An electron and a repulsive charge in a hard sphere with a field gradient and a magnetic field

In atomic units and without spin, H = ½(p + A)² + 1/r − 20(2z² − x² − y²), with A = 4(−y, x, 0), in the continuum ball r < 1, with ψ = 0 at its wall. Enclose E, the lowest level with L_z = −1 and even parity in z. Levels are counted within that sector.

Bounds are rounded outwards (lower ones and floors down, upper ones up). Gaps come from the printed numbers.

Split off U = −20(2z² − x² − y²) + 8(x² + y²), which is at least −40 in the ball. The rest, including 4L_z, separates, and local energies bound its first levels:
level | orbital | at least | with U = −40
1 | 2p | 7.92 | −32.08
2 | 4f | 21.92 | −18.08
3 | 3p | 28.17 | −11.83
4 | 6h | 41.15 | 1.15
5 | 5f | 52.11 | 12.11
6 | 4p | 58.11 | 18.11
7 | 8k | 65.26 | 25.26

Try f = r(1 − r)Y(1, −1), where Y(ℓ, m) are normalized spherical harmonics with Condon–Shortley signs.
  (2z² − x² − y²)Y(1, −1) = r²[−(2/5)Y(1, −1) + (6√14/35)Y(3, −1)], and ⟨r²⟩ = 5/12.
  (x² + y²)Y(1, −1) = r²[(4/5)Y(1, −1) − (2√14/35)Y(3, −1)], and ⟨r²⟩ = 5/12.
With ⟨½p²⟩ = 21/2 and ⟨1/r⟩ = 7/4, E ≤ 10.5 + 1.75 − 4 + 10/3 + 8/3 ≤ 14.25, and the variance is 96.26. Temple's bound E ≥ ⟨H⟩ − variance/(ρ − ⟨H⟩) needs a floor ρ under level 2 but above ⟨H⟩, and −18.08 is too low.

To raise it, replace U by sU − 40(1 − s), so that every level rises with s. A floor ρ for one level then stays valid at larger s. There, each negative root of (H − ρ)v = μ(H − ρ)²v in a basis gives a floor ρ + 1/μ for one of the levels below (Lehmann). With 56 polynomials, and each s chosen beforehand from their Ritz values:
s | floor used | new floors, from level 1 | seconds, given the matrices
0.15 | 25.26 for level 7 | −25.32, −12.43, −5.05, 6.68, 17.84, 24.90 | 0.002
0.3 | 24.90 for level 6 | −18.72, −6.89, 1.78, 12.14, 23.51 | 0.002
0.6 | 23.51 for level 5 | −6.13, 4.03, 15.43, 22.92 | 0.002
0.75 | 22.92 for level 4 | −0.23, 9.54, 22.19 | 0.002
1 | 22.19 for level 3 | 8.91, 18.93 | 0.002
With ρ = 18.93 as the floor for level 2, the single function f gives about 14.250 − 96.26/4.68, so E ≥ −7. Four orthogonal functions, each normalized, do better:
function | row of H | row of H² | coefficient
r(1 − r)Y(1, −1) | 14.250, −6.696, 0, 0 | 299.32, −282.27, −123.77, 65.88 | 15
r³(1 − r)Y(3, −1) | −6.696, 22.721, 10.548, −9.838 | −282.27, 1044.83, 1959.24, −748.39 | 10
r³(1 − r)(r − 3/4)Y(3, −1) | 0, 10.548, 62.925, −5.120 | −123.77, 1959.24, 8087.32, −901.58 | −2
r⁵(1 − r)Y(5, −1) | 0, −9.838, −5.120, 46.319 | 65.88, −748.39, −901.58, 4066.56 | 1
That mixture has ⟨H⟩ ≈ 3169.369/330 ≈ 9.604, ⟨H²⟩ ≈ 43236.36/330 ≈ 131.02 and variance 38.8, so 5.4 ≤ E ≤ 9.7.

Lehmann's lower bound is Temple's for the best mixture. Here it and Ritz's upper bound use polynomials in r, x, y and z that vanish at the wall, and Δ ≈ 10.0 is the distance to level 2.
degree | functions | Lehmann from 18.93 | Ritz | gap/Δ | seconds, given the matrices
2 | 1 | −7 | 15 | 2.2 | 0.002
3 | 2 | 6.9 | 13.3 | 0.64 | 0.002
4 | 4 | 7.5 | 10.4 | 0.29 | 0.003
5 | 6 | 8.86 | 9.81 | 0.095 | 0.003
6 | 9 | 8.88 | 9.18 | 0.030 | 0.003
8 | 16 | 8.913 | 8.936 | 0.0023 | 0.003
10 | 25 | 8.9140 | 8.9155 | 1.5e-4 | 0.003
12 | 36 | 8.91460 | 8.91478 | 1.8e-5 | 0.004
15 | 56 | 8.91476860 | 8.91476901 | 4.1e-8 | 0.005
The first floor, −18.08, is below E itself.

The best function has ⟨2z² − x² − y²⟩ ≈ 0.337 (f has −0.167) and ⟨x² + y²⟩ ≈ 0.186 (f has 0.333), and its largest weights are 0.6160 on Y(1, −1), 0.3470 on Y(3, −1), 0.0356 on Y(5, −1), 0.0013 on Y(7, −1) and 2.4e-5 on Y(9, −1) (uncertified).

Scaling the applied fields:
factor | steps in s | level 2's floor before | after | lower | upper
0.1 | 1 | 21.52 | 25.12 | 11.8354 | 11.8355
0.3 | 2 | 12.72 | 23.51 | 11.6247 | 11.6248
0.7 | 3 | −4.88 | 20.53 | 10.6667 | 10.6668
1 | 5 | −18.08 | 18.93 | 8.9147 | 8.9148
1.3 | 6 | −31.28 | 17.98 | 6.0355 | 6.0356